Critical couplings of the well e^(−√r), from Birman–Schwinger traces

In the continuum in three dimensions, H = −∇² − g v(r) (ħ = 1, mass ½), with v(r) = e^(−√r). Bound states with ℓ = 0 appear at couplings g₁ < g₂ < …. Bound the first two from the sums Tₙ = Σⱼ gⱼ⁻ⁿ, then repeat for ℓ = 1 and for ℓ = 2.

Bounds are rounded outwards (lower ones down, upper ones up). Percentages come from the printed numbers.

At zero energy the radial function is f, with f″ + 2f′/r = −g v f and f(0) = 1. It decays when the Jost function D(g) = f(∞) vanishes. Expanding f = Σ(−g)ⁿfₙ gives f₀ = 1 and fₙ₊₁(r) = ∫₀^r s v(s) [1 − s/r] fₙ(s) ds, and these nested integrals were enclosed with piecewise Taylor polynomials in 0.3 s. With D = Σ(−g)ⁿdₙ:

d₁ = ∫ r v dr = 12
d₂ ≈ 42.00000, d₃ ≈ 68.79561, d₄ ≈ 64.97371, d₅ ≈ 39.83236, d₆ ≈ 17.11122

Decimals are shown rounded, and later steps use unrounded values. D is the determinant Π(1 − g/gⱼ) of a positive kernel, so T₁ = d₁, T₂ = d₁T₁ − 2d₂, and so on by Newton's identities:

T₂ ≈ 144.0000 − 84.00000 ≈ 60.00000
T₃ ≈ 720.0000 − 504.0000 + 206.3868 ≈ 422.3868
T₄ ≈ 5068.642 − 2520.000 + 825.547 − 259.895 ≈ 3114.294
T₅ ≈ 23178.50, T₆ ≈ 172876.9

Positivity means Tₙ^(−1/n) < g₁ < Tₙ₋₁/Tₙ. By Bonferroni's inequalities, the first zero of D cut off at order n is a lower bound for odd n and an upper one for even n. A validated node count gives 0.13398593 < g₁ < 0.13398594, and brackets give each printed bound's relative error, from the middle of that interval.

n | Tₙ^(−1/n) | Tₙ₋₁/Tₙ | zero at order n
1 | 0.083 (38%) | none | 0.083 (38%)
2 | 0.1290 (3.7%) | 0.201 (50%) | none
3 | 0.13327 (0.53%) | 0.1421 (6.1%) | 0.1297 (3.2%)
4 | 0.13386 (0.094%) | 0.1357 (1.3%) | 0.13442 (0.32%)
5 | 0.133962 (0.018%) | 0.13437 (0.29%) | 0.133961 (0.019%)
6 | 0.1339811 (0.0036%) | 0.134076 (0.067%) | 0.1339870 (0.00079%)

Four traces also define a 2×2 Ritz problem, (T₁ − gT₂)(T₃ − gT₄) = (T₂ − gT₃)², or g² − 1.423970g + 0.1738648 = 0. Its roots G₁ ≈ 0.134873 and G₂ ≈ 1.2891 give g₁ ≤ 0.13488, 1.9 times closer than T₃/T₄, and g₂ ≤ 1.290. Taking G₂⁻⁴ ≈ 0.362 out of T₄ raises that trace's bound from 0.1338628 to g₁ ≥ 0.1338667, which removes 3.2% of its error. Taking G₁⁻² ≈ 54.973 out of T₂ gives g₂ ≥ 0.446, which is 19% below the node count's g₂ ≈ 0.54916.

For ℓ = 1, the kernel is [1 − (s/r)³]/3:
d₁ = ∫ r v dr/3 = 4
d₂ ≈ 6.611360, d₃ ≈ 6.171498, d₄ ≈ 3.734347
T₂ ≈ 16.000000 − 13.222719 ≈ 2.777281
T₃ ≈ 11.109123 − 26.445439 + 18.514495 ≈ 3.178179
T₄ ≈ 12.712716 − 18.361602 + 24.685993 − 14.937386 ≈ 4.099721
Then g² − 5.891586g + 3.889834 = 0, so 0.702 ≤ g₁ ≤ 0.758 and, from T₃, 1.04 ≤ g₂ ≤ 5.14.

For ℓ = 2, the kernel is [1 − (s/r)⁵]/5:
d₁ = ∫ r v dr/5 = 2.4
d₂ ≈ 2.570932, d₃ ≈ 1.652611, d₄ ≈ 0.7226003
T₂ ≈ 5.7600000 − 5.1418631 ≈ 0.6181369
T₃ ≈ 1.483529 − 6.170236 + 4.957834 ≈ 0.2711270
T₄ ≈ 0.65070491 − 1.58918777 + 3.96626722 − 2.89040128 ≈ 0.1373831
Then g² − 14.20699g + 23.53829 = 0, so 1.642 ≤ g₁ ≤ 1.92 and, from T₄, 1.99 ≤ g₂ ≤ 12.30.

In these two cases node counts give g₁ ≈ 0.71508 and 1.7203, and g₂ ≈ 1.4295 and 2.7352, so g₂/g₁ goes from 4.10 to 2.00 and 1.59. Bargmann's 1/T₁ now falls short of g₁ by 65% and 76%, and T₂^(−1/2) by 16% and 26%. Since 1.290 < 1.642, the second ℓ = 0 level binds before the first ℓ = 2 level.

Where the rounded working above lands on a short decimal, the bound is taken one unit further out, to allow for the digits not shown.